The Lipkin–Meshkov–Glick model with 100 fermions: bounds from sums of squares

100 fermions occupy two 100-fold levels a distance 200 apart, in the multiplet of largest quasi-spin. They have the pair-scattering term −(S₊² + S₋²)/2 and an exchange term −(S_x² + S_y²). On the 101 states of S = 50, with [S_x, S_y] = iS_z,
H = −2 S_x² + 200 S_z.
Bound the lowest eigenvalue E.

Bounds are rounded outwards (lower ones down, upper ones up). Gaps and percentages come from the printed numbers, unless stated otherwise.

A coherent state along the unit vector n has ⟨S_x²⟩ = 2475 n_x² + 25, so ⟨H⟩ = −4950 n_x² + 10000 n_z − 50. At n = (0, 0, −1), E ≤ −10050.0. At the unrounded minimum the curvatures of ⟨H⟩/S are 2.000 and 200.0, so harmonic fluctuations would lower its −10050.00 by (√200.0 − √2.000)²/4, to −10090.50 (uncertified). With m the projection on the unrounded best n, the states m = 49 and 48 lie 101 and 204 above m = 50, and |⟨50|H|48⟩| ≈ 70.4. Mixing m ≥ 48 gives E ≤ −10071.91, m ≥ 46 gives E ≤ −10079.25, m ≥ 42 gives E ≤ −10083.33 and m ≥ 34 gives E ≤ −10083.87.

Berezin–Lieb. H is an integral over coherent-state projectors, which resolve the identity, of a function found by S_x → 51 n_x and S_x² → 51·51.5 n_x² − 25.5. So E is at least that function's minimum on the sphere. The function is −5253 n_x² + 10200 n_z + 51. Adding 5253 (n² − 1) and completing squares, E ≥ 51 − 5253 − 5100²/5253 ≥ −10153.5.

Real squares. Adding 2 times the Casimir S_x² + S_y² + S_z² = 2550 gives H + 5100 = 2 S_y² + 2 S_z² + 200 S_z. Completing each square, E ≥ −5100 − 100²/2 ≥ −10100.0. Equality would need the sharp values S_y = 0 and S_z = −50, against ΔS_x ΔS_y ≥ |⟨S_z⟩|/2 = 25.

Complex squares are positive too, and bring in the commutators:
A = 0.05 S_x − 0.32 iS_y, A†A = 0.0025 S_x² + 0.1024 S_y² + 0.016 S_z,
B = 2.05 S_z + 99.84, B†B = 4.2025 S_z² + 409.344 S_z + 9968.0256.
With 2.05 times the Casimir,
H + 5227.5 = 0.05 S_x² + 2.05 S_y² + 2.05 S_z² + 200 S_z = A†A/0.05 + B†B/2.05 + r S_y² − 99.84²/2.05,
where r = 2.05 − 0.32²/0.05 ≈ 0.0020 > 0. So E ≥ −5227.5 − 99.84²/2.05 ≥ −10089.96.

Diagonalization gives E ≤ −10083.8733, which is about 33.9 below the best coherent state's −10050.00. Gaps are shares of that 33.9. The ground state's unrounded moments give ⟨A†A/0.05⟩ ≈ 1.3, ⟨B†B/2.05⟩ ≈ 4.8 and ⟨r S_y²⟩ ≈ 0.011. The harmonic estimate is too low by 20%. The best sums of squares of polynomials of degree d in the spin give these bounds, beside the (uncertified) moments of their dual solutions. Each row has its own certificate, which isn't printed, so d = 1 can beat the rounded squares above.
d | operators | E ≥ | gap | ⟨S_x²⟩ | ⟨S_y²⟩ | ⟨S_z²⟩ | ⟨S_z⟩ | time
1 | 4 | −10089.9023 | 18% | 163.64 | 3.64 | 2382.72 | −48.81 | 20 ms
2 | 9 | −10083.8956 | 0.066% | 110.91 | 5.64 | 2433.45 | −49.31 | 70 ms
3 | 16 | −10083.8737 | 0.0012% | 110.47 | 5.65 | 2433.88 | −49.31 | 0.2 s
exact | – | −10083.8734 | – | 110.46 | 5.65 | 2433.89 | −49.31 | –

For other spins, with the linear terms multiplied by S/50, the energy, that scale and each method's gap are below. The row S = 50 uses the figures above, and the others unrounded ones.
S | E ≤ | scale | Berezin–Lieb | real squares | d = 1 | d = 2
25/2 | −644.0 | 6.52 | 334% | 92% | 39% | 0.050%
25 | −2540.1 | 15.1 | 253% | 65% | 26% | 0.062%
50 | −10083.8 | 33.9 | 205% | 48% | 18% | 0.066%
100 | −40173.7 | 73.8 | 176% | 36% | 13% | 0.11%